Sums of squares for a spin-½ chain with XXZ, XX and YY terms

Each site n ∈ ℤ has a spin ½, with Pauli matrices Xₙ, Yₙ, Zₙ, and

H = Σₙ [XₙXₙ₊₁Zₙ₊₂ + 0.5 XₙXₙ₊₁ − YₙYₙ₊₁].

Bound the ground-state energy per site, e, by writing H as a constant plus squares.

Bounds are rounded outwards (lower ones down, upper ones up), but values after ≈ are rounded to the nearest. Gaps come from the printed numbers.

Term by term, e ≥ −2.5. Anticommuting terms do better: (X₁X₂Z₃ + 0.5X₂X₃ − Y₃Y₄)² = 2.25, so e ≥ −1.5.

A square A†A has a nonnegative mean, and a Pauli string's lies in [−1, 1]. Write ≃ for equality once summed over translates.
A = 8 + 3X₂X₃ − 6Y₃Y₄ + 5X₁X₂Z₃ has A†A = 134 + 48X₂X₃ − 96Y₃Y₄ + 80X₁X₂Z₃ ≃ 134 + 48X₁X₂ − 96Y₁Y₂ + 80X₁X₂Z₃.
B = 2 + X₁X₂Z₃ + X₂X₃Z₄ + X₃X₄Z₅ has B†B = 7 + 4X₁X₂Z₃ + 4X₂X₃Z₄ + 4X₃X₄Z₅ ≃ 7 + 12X₁X₂Z₃.
The summand of H is then ≃ (1/96) A†A + (1/72) B†B − 215/144, so e ≥ −215/144 ≈ −1.4931.

Matrix-product states of bond dimension χ give e ≤ −1.302 (χ = 2), −1.326 (χ = 4) and −1.335 (χ = 8 to 32). From its unrounded means, the best has ⟨A†A⟩ = 12.6 and ⟨B†B⟩ = 1.9. With their weights these contribute 0.131 + 0.026 = 0.157, which up to rounding is its excess over −215/144. The best product state found has −1.000, which puts the correlation energy at about 0.335. Gaps to −1.335 below are fractions of that.

A semidefinite program finds the best squares built from all strings, of limited length, in a window of sites, with leftover terms of H bounded by their size:

most factors | most sites spanned | window | strings | e ≥ | gap | time
1 | 1 | 4 | 13 | −2.5 | 348% | 0.01 s
1 | 1 | 12 | 37 | −2.5 | 348% | 0.02 s
2 | 2 | 4 | 40 | −1.485 | 45% | 0.02 s
2 | 2 | 10 | 112 | −1.448 | 34% | 0.1 s
2 | 3 | 6 | 100 | −1.420 | 25% | 0.07 s
3 | 3 | 4 | 112 | −1.428 | 28% | 0.05 s
3 | 3 | 6 | 208 | −1.401 | 20% | 0.4 s
2 | 3 | 10 | 184 | −1.398 | 19% | 0.3 s
3 | 3 | 8 | 304 | −1.361 | 7.8% | 2 s
3 | 4 | 6 | 397 | −1.401 | 20% | 2 s

So −1.361 ≤ e ≤ −1.335. The lower bound comes from the row (3, 3, 8), by a separate certificate that is not printed. The row (2, 3, 10) falls from −1.398 to −1.414 when the squares may not use XₙZₙ₊₁ anywhere, −1.413 without Xₙ, −1.411 without YₙZₙ₊₁, −1.406 without Zₙ, −1.405 without XₙYₙ₊₁, −1.405 without XₙXₙ₊₁, −1.403 without YₙXₙ₊₁ and −1.402 without YₙYₙ₊₁. Other strings, which it uses no more than these, were not tested.

uncertified mean | best row's optimum | trial state
XₙXₙ₊₁Zₙ₊₂ | −0.437 | −0.425
XₙXₙ₊₁ | −0.351 | −0.406
YₙYₙ₊₁ | 0.748 | 0.707